Lowest subband of a rectangular wire with 500 meV barriers

In this cross-section the outer rectangles reach to infinity. The inner column is 6 nm wide, and the inner row is 8 nm high.

 1   2   3
 4  [5]  6
 7   8   9

Brackets mark the well material, with V = 0 and effective mass m = 0.04. Elsewhere V = 500 meV and m = 0.08. Bound the lowest level E of −∇·c∇ + V in the plane, where c = (38.1/m) meV·nm². Then bound the probabilities of some well-occupied rectangles.

Bounds, including those on probabilities, are rounded outwards (lower ones down, upper ones up). Gaps and the probabilities' ranges come from the printed bounds.

In meV and nm, c = 952.5 in the well and 476.3 outside. Motion along any one column or row costs at least that line's one-dimensional lowest level ε.

line | well widths | ε ≥
column 1, 4, 7 | no well | 500
column 2, 5, 8 | 8 nm | 67.1
column 3, 6, 9 | no well | 500
row 1, 2, 3 | no well | 500
row 4, 5, 6 | 6 nm | 97.8
row 7, 8, 9 | no well | 500

With ε as the potential along the other axis, and the smaller c throughout, the adiabatic bound is E ≥ 137.7 by columns and 142.8 by rows. Hard walls around a 6×8 nm rectangle give E ≤ 952.5×25π²/576 ≤ 408.1, already a bound state.

Hersch's method gives each shared border its own number p, and adds p∫ψ² over that border to the energy on one side and −p∫ψ² on the other, which changes nothing in total. Each rectangle then separates into intervals with these Robin coefficients at their ends (c∂ψ/∂n + pψ = 0), and E is at least the lowest rectangle's level. The table gives each interval's two coefficients and its ground state, with rounded constants and coordinates measured within the rectangle, and adds up the exact levels, each rounded down.

rectangle | x ends: ground state | y ends: ground state | level ≥
1 | (open, −284): exp(0.596x) | (−284, open): exp(−0.596y) | 500 − 169.4 − 169.4 = 161.2
2 | (284, 284): sin(0.348x + 0.53) | (−434.4, open): exp(−0.912y) | 500 + 57.5 − 396.3 = 161.2
3 | (−284, open): exp(−0.596x) | (−284, open): exp(−0.596y) | 500 − 169.4 − 169.4 = 161.2
4 | (open, −423.5): exp(0.889x) | (284, 284): sin(0.282y + 0.44) | 500 − 376.6 + 37.9 = 161.3
5 | (423.5, 423.5): cos(0.317x − 0.95) | (434.4, 434.4): sin(0.262y + 0.52) | 95.7 + 65.5 = 161.2
6 | (−423.5, open): exp(−0.889x) | (284, 284): sin(0.282y + 0.44) | 500 − 376.6 + 37.9 = 161.3
7 | (open, −284): exp(0.596x) | (open, −284): exp(0.596y) | 500 − 169.4 − 169.4 = 161.2
8 | (284, 284): sin(0.348x + 0.53) | (open, −434.4): exp(0.912y) | 500 + 57.5 − 396.3 = 161.2
9 | (−284, open): exp(−0.596x) | (open, −284): exp(0.596y) | 500 − 169.4 − 169.4 = 161.2

Hence E ≥ 161.2, set by rectangles 1, 2, 3, 5, 7, 8 and 9. Subdividing tightens this. Each row below uses the optimal p on its grid for the lower bound, and Rayleigh–Ritz with piecewise biquadratic functions for the upper one. Those end in exponential tails.

parts per inner side | per open side | numbers p | lower | upper | gap/upper | time
1 | 1 | 12 | 161.28 | 161.86 | 0.36% | 4 ms
2 | 2 | 60 | 161.31 | 162.04 | 0.45% | 8 ms
4 | 4 | 264 | 161.38 | 161.59 | 0.13% | 20 ms
8 | 8 | 1104 | 161.422 | 161.467 | 0.028% | 60 ms
16 | 17 | 4900 | 161.440 | 161.454 | 0.0087% | 0.3 s

Against 161.454, the adiabatic 142.8 is 12% too low, Hersch's 161.2 is 0.16% too low, and the hard-wall value is 2.53 times as high.

Add a potential ±v where the ground state has probability P. As a trial state it gives E(±v) ≤ E ± vP, so with E ≤ 161.454, Hersch's lower bounds on E(+v) and E(−v) confine P.

place | v | E(+v) ≥ | E(−v) ≥ | proved range of P | best trial state
5 | 5 | 165.816 | 157.022 | 87.2% to 88.7% | 87.9%
4 | 5 | 161.606 | 161.235 | 3.0% to 4.4% | 3.7%
the barrier | 5 | 162.022 | 160.816 | 11.3% to 12.8% | 12.1%